The magnetization curve of the spin-½ XXZ J₁–J₂ chain

Each site n ∈ ℤ has a spin Sₙ of length ½ (ħ = 1), and

H = H₀ − h Sᶻ_total, with H₀ = Σₙ [SˣₙSˣₙ₊₁ + SʸₙSʸₙ₊₁ + 1.5 SᶻₙSᶻₙ₊₁ + 0.5 (SˣₙSˣₙ₊₂ + SʸₙSʸₙ₊₂) + 0.75 SᶻₙSᶻₙ₊₂].

Bound M, the ground state's Sᶻ per site, for h ≥ 0.

Bounds on energies, M and h are rounded outwards (lower ones down, upper ones up). Widths come from the printed bounds.

Let e(h) be the ground-state energy per site. At h = 0.5, the translates of

K = 0.3 (Sˣ₁Sˣ₂ + Sʸ₁Sʸ₂) + 0.4 (Sˣ₂Sˣ₃ + Sʸ₂Sʸ₃) + 0.3 (Sˣ₃Sˣ₄ + Sʸ₃Sʸ₄) + 0.3 Sᶻ₁Sᶻ₂ + 0.9 Sᶻ₂Sᶻ₃ + 0.3 Sᶻ₃Sᶻ₄ + 0.25 (Sˣ₁Sˣ₃ + Sʸ₁Sʸ₃) + 0.25 (Sˣ₂Sˣ₄ + Sʸ₂Sʸ₄) + 0.375 Sᶻ₁Sᶻ₃ + 0.375 Sᶻ₂Sᶻ₄ − 0.05 Sᶻ₁ − 0.2 Sᶻ₂ − 0.2 Sᶻ₃ − 0.05 Sᶻ₄

add up to H. The sectors of K begin at 0.8125 for total Sᶻ = −2 (1 state), −0.376 for −1 (4), −0.4941 for 0 (6), −0.476 for 1 (4) and 0.3125 for 2 (1). So e(0.5) ≥ −0.495.

Below, L ≤ e comes in the same way from clusters of up to eleven spins, with optimized weights. These are separate certificates, which are not printed, and L(0.5) = −0.4509 improves on the bound from K. A matrix-product state with ⟨H₀⟩ ≤ ε and magnetization m (both rounded safely) gives e ≤ U = ε − hm, rounded up. Reversing all spins shows that M ≥ 0 for h > 0. A ground state at h is a trial state at h′, so (h′ − h)M ≤ U(h) − L(h′), and the best h′ on each side gives the last column. A cluster certificate proves M = 0.5 for h > 3.001.

h | ε | m | U | L | proved M
0 | −0.43749 | 0 | −0.43749 | −0.43751 | within ±0.0085
0.25 | −0.4374 | 0 | −0.4374 | −0.4396 | 0 to 0.054
0.5 | −0.4139 | 0.0663 | −0.447 | −0.4509 | 0.029 to 0.104
0.75 | −0.3919 | 0.102 | −0.4684 | −0.4729 | 0.070 to 0.139
1 | −0.3683 | 0.1292 | −0.4975 | −0.503 | 0.098 to 0.161
1.25 | −0.3442 | 0.1506 | −0.5324 | −0.5381 | 0.119 to 0.179
1.5 | −0.3225 | 0.1666 | −0.5724 | −0.5778 | 0.138 to 0.193
1.75 | −0.2962 | 0.1828 | −0.6161 | −0.6215 | 0.156 to 0.209
2 | −0.2656 | 0.1991 | −0.6638 | −0.6688 | 0.172 to 0.226
2.25 | −0.2277 | 0.217 | −0.7159 | −0.7203 | 0.188 to 0.243
2.5 | −0.1759 | 0.2387 | −0.7726 | −0.7765 | 0.209 to 0.291
2.75 | 0.0598 | 0.3275 | −0.8408 | −0.8452 | 0.25 to 0.39
3 | 0.56251 | 0.5 | −0.93749 | −0.93751 | 0.36 to 0.5
3.25 | 0.5625 | 0.5 | −1.0625 | −1.0625 | 0.5

The trial energy −0.43749 exceeds L(0.25) by at most 0.00211, so M ≤ 0.00211/(0.25 − h) below 0.25. For 0 < h ≤ 0.1875, this keeps M within 0 to 0.034. The trial state at h = 0 has, averaged over n, ⟨SˣₙSˣₙ₊₁ + SʸₙSʸₙ₊₁⟩ = −0.250, ⟨SᶻₙSᶻₙ₊₁⟩ = −0.125, ⟨SˣₙSˣₙ₊₂ + SʸₙSʸₙ₊₂⟩ = 0.000 and ⟨SᶻₙSᶻₙ₊₂⟩ = 0.000.

At h = 0.25, the rows 0 and 0.5 give (−0.43751 + 0.4374)/0.25 ≤ M ≤ (−0.4374 + 0.4509)/0.25. That interval depends on the cluster as follows. The row S₁…S₄ beats the −0.495 of K on the same cluster, because K has simple weights in place of the optimal ones.

cluster | L(0) | L(0.5) | M(0.25) | width, as a part of saturation | time
S₁S₂S₃ | −0.43751 | −0.521 | 0 to 0.34 | 68% | 0.04 s
S₁…S₄ | −0.43751 | −0.485 | 0 to 0.20 | 40% | 0.05 s
S₁…S₅ | −0.43751 | −0.463 | 0 to 0.11 | 22% | 0.08 s
S₁…S₆ | −0.43751 | −0.459 | 0 to 0.087 | 17% | 0.08 s
S₁…S₇ | −0.43751 | −0.4553 | 0 to 0.072 | 14% | 0.1 s
S₁…S₈ | −0.43751 | −0.4533 | 0 to 0.064 | 13% | 2 s
S₁…S₉ | −0.43751 | −0.4524 | 0 to 0.060 | 12% | 5 s
S₁…S₁₀ | −0.43751 | −0.4515 | 0 to 0.057 | 11% | 28 s
up to 11 spins | −0.43751 | −0.4509 | 0 to 0.054 | 11% | 47 s

The rounded table can't prove an exactly flat plateau, but it limits how wide one can be. A state of magnetization M has ⟨H₀⟩ ≥ L + hM for every row of the first table. To be a ground state it must lie at or below every trial energy, which is possible only between the fields listed here for chosen values of M.

M | ⟨H₀⟩ ≥ | lowest h | highest h
0 | −0.43751 | 0 | (−0.4139 + 0.43751)/0.0663 ≤ 0.36
1/6 | −0.3278 | (−0.3278 + 0.3683)/(1/6 − 0.1292) ≥ 1.08 | (−0.2656 + 0.3278)/(0.1991 − 1/6) ≤ 1.92
1/4 | −0.1515 | (−0.1515 + 0.2277)/(0.25 − 0.217) ≥ 2.30 | (0.0598 + 0.1515)/(0.3275 − 0.25) ≤ 2.73